Free energy of the spin-½ transverse-field Ising antiferromagnet on the square lattice at T = 3

The infinite square lattice has a site at each integer (x,y). Bonds join sites that differ by (1,0) or (0,1). Each site has Pauli matrices X, Y, Z, and H is the sum of XᵢXⱼ over bonds and −2 Zᵢ over sites. Bound f = −T ln tr e^(−H/T) per site.

Bounds are rounded outwards (lower ones down, upper ones up). Gaps and their scale Δ come from the printed numbers, and Δ is rounded up.

Cover the lattice with copies of a tile of N sites. The product of their Gibbs states gives Nf ≤ −T ln tr e^(−H_tile/T) + ⟨cut bonds⟩ (Gibbs–Bogoliubov). For a lower bound, put bonds related by H's symmetries in one class, and divide each coupling in the tile by the share of its class that the tiles keep. H is then the mean of that tiling's symmetric images, and as f is concave in H, Nf is at least the scaled tile's free energy.

The tile 1 = (0,0), 2 = (0,1), repeated by (1,0) and (0,2), has these levels.
even number of ↓: on ↑↑, ↓↓, [−4, 1; 1, 4] gives −√17, √17
odd number of ↓: on ↑↓, ↓↑, [0, 1; 1, 0] gives −1, 1
The trace is e^(1.37437) + e^(1/3) + e^(−1/3) + e^(−1.3744) ≈ 6.3177, and the cut bonds average zero, so f ≤ −2.7650. Scaling 1–2 by 4 makes the trace e^(1.88562) + e^(4/3) + e^(−4/3) + e^(−1.886) ≈ 10.7994, so f ≥ −3.5693.

The tile 1 = (0,−1), 2 = (0,0), 3 = (0,1), repeated by (1,0) and (0,3), has these levels.
even number of ↓: on ↑↑↑, ↑↓↓, ↓↑↓, ↓↓↑, [−6, 1, 0, 1; 1, 2, 1, 0; 0, 1, 2, 1; 1, 0, 1, 2] gives −6.250, 0.727, 2, 3.523
odd number of ↓: on ↑↑↓, ↑↓↑, ↓↑↑, ↓↓↓, [−2, 1, 0, 1; 1, −2, 1, 0; 0, 1, −2, 1; 1, 0, 1, 6] gives −3.523, −2, −0.727, 6.250
With them unrounded, the trace is e^(2.08) + e^(1.17) + e^(2/3) + e^(0.24) + e^(−0.24) + … ≈ 16.22, so f ≤ −2.7862. Scaling 1–2, 2–3 by 3 makes the trace e^(2.716) + e^(2.331) + e^(2/3) + e^(0.28) + e^(−0.28) + … ≈ 30.113, so f ≥ −3.4050.

The tile 1 = (0,−1), 2 = (1,−1), 3 = (0,0), 4 = (1,0), repeated by (2,0) and (0,2), has these levels.
even number of ↓: the characteristic polynomial has the factor E⁴ − 80E² + 512, and the levels are −8.543, −2.649, 0 (×4), 2.649, 8.543
odd number of ↓: −2 − 2√5, −4 (×2), 2 − 2√5, −2 + 2√5, 4 (×2), 2 + 2√5
With them unrounded, the trace is e^(2.85) + e^(2.16) + 2e^(4/3) + e^(0.88) + e^(0.82) + … ≈ 43.735, so f ≤ −2.8336. Scaling 1–2, 1–3, 2–4, 3–4 by 2 makes the trace e^(3.48) + e^(3.22) + e^(1.44) + 2e^(4/3) + e^(0.55) + … ≈ 76.57, so f ≥ −3.2537.

These are the bounds from the most compact tiles found, with times that leave out that search.
N | bonds kept | f ≥ | f ≤ | time
2 | 1 of 4 | −3.5693 | −2.7650 | <0.01 s
3 | 2 of 6 | −3.4050 | −2.7862 | <0.01 s
4 | 4 of 8 | −3.2537 | −2.8336 | <0.01 s
6 | 7 of 12 | −3.1822 | −2.8569 | 0.01 s
8 | 10 of 16 | −3.1510 | −2.8686 | 0.03 s
9 | 12 of 18 | −3.1274 | −2.8811 | 0.1 s

Now order the sites by y, then x. Give each a shield, a few earlier sites, and let h be its bonds to earlier sites plus its field. By strong subadditivity, f is at least the mean over sites of ⟨h⟩ − T[S(site and shield) − S(shield)]. Each term alone is at least −T ln λmax(R), where R is e^(−h/T) traced over the site.
(0,0) has the earlier neighbours (−1,0), (0,−1), and R has eigenvalues 2.461 (×2), 2.957 (×2). Its shield then grows by (1,−1), (2,−1), (3,−1).
So −3 ln(2.957) gives f ≥ −3.26. The Markov entropy decomposition instead minimizes that mean over density matrices that agree wherever their images under H's symmetries overlap, with shields grown to k sites. Its gap to the best tiling's f ≤ −2.8811 is given relative to Δ = 0.918, the most that the best lower bound lets f lie below −T ln 2.
k | unknown averages | f ≥ | gap/Δ | time
2 | 12 | −3.1569 | 30% | 0.04 s
3 | 37 | −3.0331 | 17% | 0.05 s
4 | 208 | −3.0005 | 13% | 0.3 s
5 | 914 | −2.9971 | 13% | 10 s

These are some uncertified averages in the density matrices that attain those bounds, with a dash where none of them holds the sites.
average | k = 2 | k = 3 | k = 5
⟨XX⟩ on (0,0), (1,0) | −0.459 | −0.383 | −0.343
⟨Z⟩ on (0,0) | 0.454 | 0.489 | 0.503
⟨XX⟩ on (0,0), (1,−1) | 0.811 | 0.370 | 0.248
⟨XX⟩ on (−1,0), (1,−1) | – | −0.771 | −0.297

For comparison, the high-temperature series −T ln 2 − 3T⁻¹ + (19/6)T⁻³ is no bound. It is set beside the bounds on f here.
T | k = 4 ≥ | tiles ≤ | series
12 | −8.567 | −8.538 | −8.566
6 | −4.649 | −4.591 | −4.644
3 | −3.001 | −2.881 | −2.962
3/2 | −2.560 | −2.331 | −2.101
3/4 | −2.524 | −2.221 | 2.986